Sturmian bounds for LiHe₂H₃⁹⁺ as a piece of the body-centred cubic lattice

Nuclei 1–6, of charges 2, 1, 2, 1, 1, 3, are fixed at (0,0,2), (1,1,1), (2,0,0), (2,0,2), (3,1,1) and (4,2,2), in units of 0.6/√3. An electron in ℝ³, at distances r₁, …, r₆ from them, has H = −½Δ − 2/r₁ − 1/r₂ − 2/r₃ − 1/r₄ − 1/r₅ − 3/r₆ in atomic units. We enclose its ground energy E.

Bounds are rounded outwards (lower ones down, upper ones up), and the ratios Mv/v up for E's lower bound and down for its upper one. Gaps and percentages of −E come from the printed bounds.

The point group is C₁, and no two sites are equivalent. The table gives the distances Rᵢⱼ, the potential of the other charges Zⱼ, and ⟨H⟩ (rounded up) in each nucleus's own 1s orbital. Distances, overlaps and matrices are shown rounded, but used unrounded.
site | to 1 | to 2 | to 3 | to 4 | to 5 | to 6 | Σ Zⱼ/Rᵢⱼ | 1s energy
1 | 0 | 0.6 | 0.980 | 0.693 | 1.15 | 1.55 | 7.96 | −9.24
2 | 0.6 | 0 | 0.6 | 0.6 | 0.693 | 1.15 | 12.4 | −7.69
3 | 0.980 | 0.6 | 0 | 0.693 | 0.6 | 1.2 | 9.32 | −10.2
4 | 0.693 | 0.6 | 0.693 | 0 | 0.6 | 0.980 | 12.2 | −7.76
5 | 1.15 | 0.693 | 0.6 | 0.6 | 0 | 0.6 | 13.2 | −7.87
6 | 1.55 | 1.15 | 1.2 | 0.980 | 0.6 | 0 | 6.52 | −10.8
Site 6 gives E ≤ −10.8, and merging all 10 units of charge gives E ≥ −50.

In the inner product of −½Δ + k²/2, k/rᵢ = Σₙ Pᵢₙ/n, where Pᵢₙ projects on the n² Sturmians of shell n about site i (hydrogen orbitals, all with exponent k). So H ≥ −k²/2 exactly when K = Σ ZᵢPᵢₙ/n is at most k (Birman–Schwinger). Past shell N, replacing 1/n by 1/(N+1) raises K and gives a lower bound on E, while replacing it by 0 gives an upper bound. As Σₙ Pᵢₙ = 1, either leaves a finite matrix.

For N = 1, K ≤ 5 + ½Σ ZᵢPᵢ₁, and that sum's nonzero eigenvalues are those of Mᵢⱼ = S(Rᵢⱼ)Zⱼ, with the overlap S(R) = (1+kR)e^(−kR). For a positive v, the top one lies between the least and greatest (Mv)ᵢ/vᵢ (Collatz–Wielandt). At k = 6.6, S(0.6) = 0.095, S(0.693) = 0.058, S(0.980) = 0.012, S(1.15) = 0.0044, S(1.2) = 0.0032 and the rest are under 0.0005. Here are M and a v:
M | 1 | 2 | 3 | 4 | 5 | 6 | v | Mv/v
1 | 2 | 0.095 | 0.023 | 0.058 | 0.004 | 0.001 | 1 | 2.181
2 | 0.189 | 1 | 0.189 | 0.095 | 0.058 | 0.013 | 1 | 1.544
3 | 0.023 | 0.095 | 2 | 0.058 | 0.095 | 0.010 | 1 | 2.280
4 | 0.115 | 0.095 | 0.115 | 1 | 0.095 | 0.035 | 1 | 1.455
5 | 0.009 | 0.058 | 0.189 | 0.095 | 1 | 0.284 | 1 | 1.634
6 | 0.001 | 0.004 | 0.006 | 0.012 | 0.095 | 3 | 1 | 3.118
So K ≤ 5 + 3.118/2 ≤ 6.6, and E ≥ −21.78.
For the upper bound, K ≥ Σ ZᵢPᵢ₁. At k = 3.5, S(0.6) = 0.380, S(0.693) = 0.303, S(0.980) = 0.144, S(1.15) = 0.090, S(1.2) = 0.078 and S(1.55) = 0.028. Here are M and a v:
M | 1 | 2 | 3 | 4 | 5 | 6 | v | Mv/v
1 | 2 | 0.380 | 0.287 | 0.303 | 0.090 | 0.085 | 3 | 3.641
2 | 0.759 | 1 | 0.759 | 0.380 | 0.303 | 0.270 | 4 | 3.559
3 | 0.287 | 0.380 | 2 | 0.303 | 0.380 | 0.234 | 4 | 3.781
4 | 0.606 | 0.380 | 0.606 | 1 | 0.380 | 0.431 | 4 | 3.668
5 | 0.180 | 0.303 | 0.759 | 0.380 | 1 | 1.139 | 5 | 3.855
6 | 0.057 | 0.090 | 0.156 | 0.144 | 0.380 | 3 | 7 | 3.518
So K reaches 3.518 ≥ 3.5, and E ≤ −6.125.

More shells, with k tuned, give these bounds in interval arithmetic.
N | functions | tail 10/(N+1) | lower | upper | gap/(−E) | time
1 | 6 | 5 | −21.2 | −6.3 | 119% | 30 ms
2 | 30 | 10/3 | −14.8 | −9.3 | 44% | 20 ms
3 | 84 | 5/2 | −13.1 | −11.3 | 14% | 30 ms
4 | 180 | 2 | −12.75 | −12.22 | 4.2% | 50 ms
6 | 546 | 10/7 | −12.63 | −12.50 | 1.0% | 0.2 s
8 | 1224 | 10/9 | −12.604 | −12.546 | 0.46% | 1.5 s
9 | 1710 | 1 | −12.598 | −12.556 | 0.33% | 2.8 s
From N = 6 to 9 the gap falls like N^−2.8. The upper bound passes site 6's −10.8 by N = 3. An uncertified Ritz calculation in 321 Gaussians gives −12.582.

A cut only misprices the weight beyond it. Here, uncertified, are the N = 9 trial state's weights ⟨Pᵢₙ⟩ in percent, the Gaussians' ⟨1/rᵢ⟩ = −∂E/∂Zᵢ, and the same derivative of the N = 2 lower bound.
site | n=1 | 2 | 3 | 4 | 5 | n>5 | ⟨1/rᵢ⟩ | at N=2
1 | 7.8 | 20.7 | 32.0 | 23.0 | 8.2 | 8.3 | 1.19 | 1.67
2 | 24.1 | 41.3 | 22.4 | 6.4 | 2.4 | 3.4 | 1.74 | 1.73
3 | 25.1 | 36.5 | 25.1 | 7.0 | 2.8 | 3.5 | 1.74 | 1.75
4 | 25.3 | 44.4 | 21.8 | 4.1 | 1.8 | 2.6 | 1.80 | 1.78
5 | 36.5 | 41.2 | 17.6 | 2.4 | 0.9 | 1.4 | 2.05 | 2.19
6 | 21.1 | 21.8 | 26.6 | 20.1 | 7.0 | 3.4 | 1.57 | 4.71
So ⟨−½Δ⟩ ≈ −12.58 + 2×1.19 + 1.74 + 2×1.74 + 1.80 + 2.05 + 3×1.57 ≈ 3.6. Cutting only some sites from 6 shells to 2 drops the lower bound from −12.63 to −13.10 for {1} (3.7% of −E), −13.06 for {6} (3.4%), −12.84 for {3} (1.7%), −12.71 for {2} (0.64%), −12.69 for {4} (0.48%) and −12.67 for {5} (0.32%).